Intermediate Hamiltonians for an algebraic well in two dimensions

In the continuum in two dimensions, H = −∇² + V(r) (ħ = 1, mass ½), with V(r) = −50/(1 + r⁴). Bound the lowest level E with |m| = 1 and with |m| = 2, by splitting off a solvable Coulomb Hamiltonian H₀ and projecting the rest on N functions. Errors, in brackets, are relative to the binding energy.

Bounds are rounded outwards (lower ones down, upper ones up), and the Sturmians' κ and Z in the safe direction. Errors come from the printed numbers.

Write H = H₀ + W with W > 0. By Cauchy–Schwarz, W ≥ Σ|i⟩(B⁻¹)ᵢⱼ⟨j| for any N functions, where Bᵢⱼ = ⟨i|1/W|j⟩. Bazley takes H₀'s lowest eigenstates, so the levels are bounded below by those of an N×N matrix, but capped at the first level of H₀ that is left out. Ritz's upper bound uses ⟨i|W|j⟩ in place of B⁻¹. Integrals and eigenvalues are enclosed in interval arithmetic, and errors are measured from the middle of a validated node count's interval. The tables give that matrix's lowest eigenvalue, the cap, and the resulting bounds.

For |m| = 1, −32.394018 < E < −32.394017, and the next level is between −12.310 and −12.309. The base potential −31/r leaves W = 31/r − 50/(1 + r⁴). H₀'s levels begin −961/9, −38.44 and −961/49, and its first two reduced radial functions are r^(3/2) e^(−31r/3) and (1 − 62r/15)r^(3/2) e^(−31r/5). In the first, ⟨1/W⟩ ≈ 0.01135742, whose inverse 88.0482 replaces ⟨W⟩ ≈ 163.777. For N = 2, with normalized functions, B ≈ [[0.01135742, −0.01278826], [−0.01278826, 0.1328192]] and B⁻¹ ≈ [[98.7545, 9.50840], [9.50840, 8.44453]].
N | matrix's lowest | cap | lower | Ritz | lower, next level
1 | −18.73 | −38.44 | −38.5 (19%) | 57.0 (276%) | −38.5 (213%)
2 | −33.54 | −961/49 | −33.6 (3.7%) | −32.04 (1.1%) | −19.7 (60%)
3 | −33.50 | −961/81 | −33.5 (3.4%) | −32.08 (0.97%) | −13.24 (7.6%)
4 | −33.43 | −961/121 | −33.5 (3.4%) | −32.13 (0.82%) | −13.15 (6.8%)
6 | −33.342 | −961/225 | −33.35 (3.0%) | −32.17 (0.69%) | −12.98 (5.4%)
The cap sets the lower bound on E at N = 1.

The deeper base −81/r, tuned for N = 6, has the levels −729, −262.44 and −6561/49. In its lowest state, ⟨1/W⟩ ≈ 0.000970641, whose inverse 1030.25 replaces ⟨W⟩ ≈ 1408.005. For N = 2, with normalized functions, B ≈ [[0.000970641, −0.000392114], [−0.000392114, 0.00326604]] and B⁻¹ ≈ [[1082.76, 129.994], [129.994, 321.788]].
N | matrix's lowest | cap | lower | Ritz | lower, next level
1 | 301.2 | −262.44 | −263 (712%) | 680 (2200%) | −263 (2040%)
2 | 10.17 | −6561/49 | −134 (314%) | 30.5 (194%) | −134 (989%)
3 | −28.24 | −81 | −81.0 (150%) | −24.7 (24%) | −81.0 (558%)
4 | −32.39953 | −6561/121 | −54.3 (68%) | −32.3848 (0.028%) | −54.3 (341%)
6 | −32.40039 | −29.16 | −32.4004 (0.020%) | −32.3877 (0.020%) | −29.2 (137%)
The cap sets the lower bound on E at N = 1, 2, 3 and 4.

Bound Coulomb states are not complete, but the Sturmians Sₙ, which are r^(3/2) e^(−κr) times Laguerre polynomials orthonormal in the weight 1/r, are. With a base −Z/r, they make H₀ + κ² diagonal, with entries 2κ(n + 1.5) − Z for n = 0, 1, …. Projecting W on Sₙ/r then proves E ≥ −κ² if that diagonal plus B⁻¹ is positive, and no omitted entry is negative. Any Z ≥ 29 keeps W positive, and Z is taken about as large as the omitted entries allow. The Ritz column uses its own κ, at which −κ² is its result. For N = 1, κ = 6.2 and Z = 31 give the entries −12.4 and 0, and B⁻¹ ≈ 15.7120 lifts the first to 3.3. For N = 2, κ = 5.713 and Z = 39.9 give the entries −22.761, −11.335 and 0.091. Then B ≈ [[0.03949700, −0.01213871], [−0.01213871, 0.05492284]], and the sum [[4.40245, 6.00350], [6.00350, 8.19922]] has determinant 0.055.
N | κ | Z | lower | Sturmian Ritz | time
1 | 6.2 | 31 | −38.5 (19%) | −23.3 (28%) | 0.2 s
2 | 5.713 | 39.9 | −32.64 (0.76%) | −31.53 (2.7%) | 0.4 s
3 | 5.6946 | 51 | −32.429 (0.11%) | −32.08 (0.97%) | 0.7 s
4 | 5.6926 | 62 | −32.406 (0.037%) | −32.347 (0.15%) | 1.0 s
6 | 5.691645 | 85 | −32.39483 (0.0025%) | −32.3899 (0.013%) | 1.6 s
From below, six Sturmians beat the best result with six bound states.

For |m| = 2, −22.10942 < E < −22.10941, and the next level is between −4.981 and −4.980. With the base −31/r, H₀'s levels begin −38.44, −961/49 and −961/81, and its first two reduced radial functions are r^(5/2) e^(−31r/5) and (1 − 62r/35)r^(5/2) e^(−31r/7). In the first, ⟨1/W⟩ ≈ 0.0891888, whose inverse 11.2122 replaces ⟨W⟩ ≈ 31.2858. For N = 2, with normalized functions, B ≈ [[0.0891888, −0.0502054], [−0.0502054, 0.129067]] and B⁻¹ ≈ [[14.3555, 5.58412], [5.58412, 9.92006]].
N | matrix's lowest | cap | lower | Ritz | lower, next level
1 | −27.23 | −961/49 | −27.3 (23%) | −7.1 (68%) | −19.7 (296%)
2 | −26.00 | −961/81 | −26.0 (18%) | −19.3 (13%) | −11.87 (138%)
3 | −25.24 | −961/121 | −25.3 (14%) | −20.4 (7.7%) | −7.95 (60%)
4 | −24.83 | −961/169 | −24.9 (13%) | −20.8 (5.9%) | −7.80 (57%)
6 | −24.45 | −961/289 | −24.5 (11%) | −21.19 (4.2%) | −7.78 (56%)

The deeper base −67/r, tuned for N = 6, has the levels −179.56, −4489/49 and −4489/81. In its lowest state, ⟨1/W⟩ ≈ 0.0041679255, whose inverse 239.928 replaces ⟨W⟩ ≈ 309.404. For N = 2, with normalized functions, B ≈ [[0.004167926, −0.001864051], [−0.001864051, 0.01157514]] and B⁻¹ ≈ [[258.549, 41.6365], [41.6365, 93.0972]].
N | matrix's lowest | cap | lower | Ritz | lower, next level
1 | 60.37 | −4489/49 | −91.7 (315%) | 130 (688%) | −91.7 (1740%)
2 | −16.64 | −4489/81 | −55.5 (151%) | −10.0 (55%) | −55.5 (1010%)
3 | −22.10246 | −4489/121 | −37.1 (68%) | −22.072 (0.17%) | −37.1 (645%)
4 | −22.110392 | −4489/169 | −26.6 (20%) | −22.098 (0.052%) | −26.6 (434%)
6 | −22.11103 | −4489/289 | −22.1111 (0.0076%) | −22.1067 (0.012%) | −15.6 (213%)
The cap sets the lower bound on E at N = 1, 2, 3 and 4.

With Sturmians, the entries are 2κ(n + 2.5) − Z. For N = 1, κ = 4.8 and Z = 33.5 give the entries −9.5 and 0.1, and B⁻¹ ≈ 9.50547 lifts the first to 0.0055. For N = 2, κ = 4.721 and Z = 42 give the entries −18.395, −8.953 and 0.489. Then B ≈ [[0.0527823, −0.00994986], [−0.00994986, 0.0483123]], and the sum [[1.31598, 4.05945], [4.05945, 12.5817]] has determinant 0.078.
N | κ | Z | lower | Sturmian Ritz | time
1 | 4.8 | 33.5 | −23.04 (4.2%) | −19.5 (12%) | 0.1 s
2 | 4.721 | 42 | −22.29 (0.82%) | −21.0 (5.0%) | 0.4 s
3 | 4.7086 | 51 | −22.171 (0.28%) | −21.94 (0.77%) | 0.6 s
4 | 4.7034 | 61 | −22.122 (0.057%) | −21.95 (0.72%) | 0.9 s
6 | 4.70231 | 79 | −22.1118 (0.011%) | −22.1001 (0.042%) | 1.4 s
From below, these Sturmians don't beat the best result with six bound states.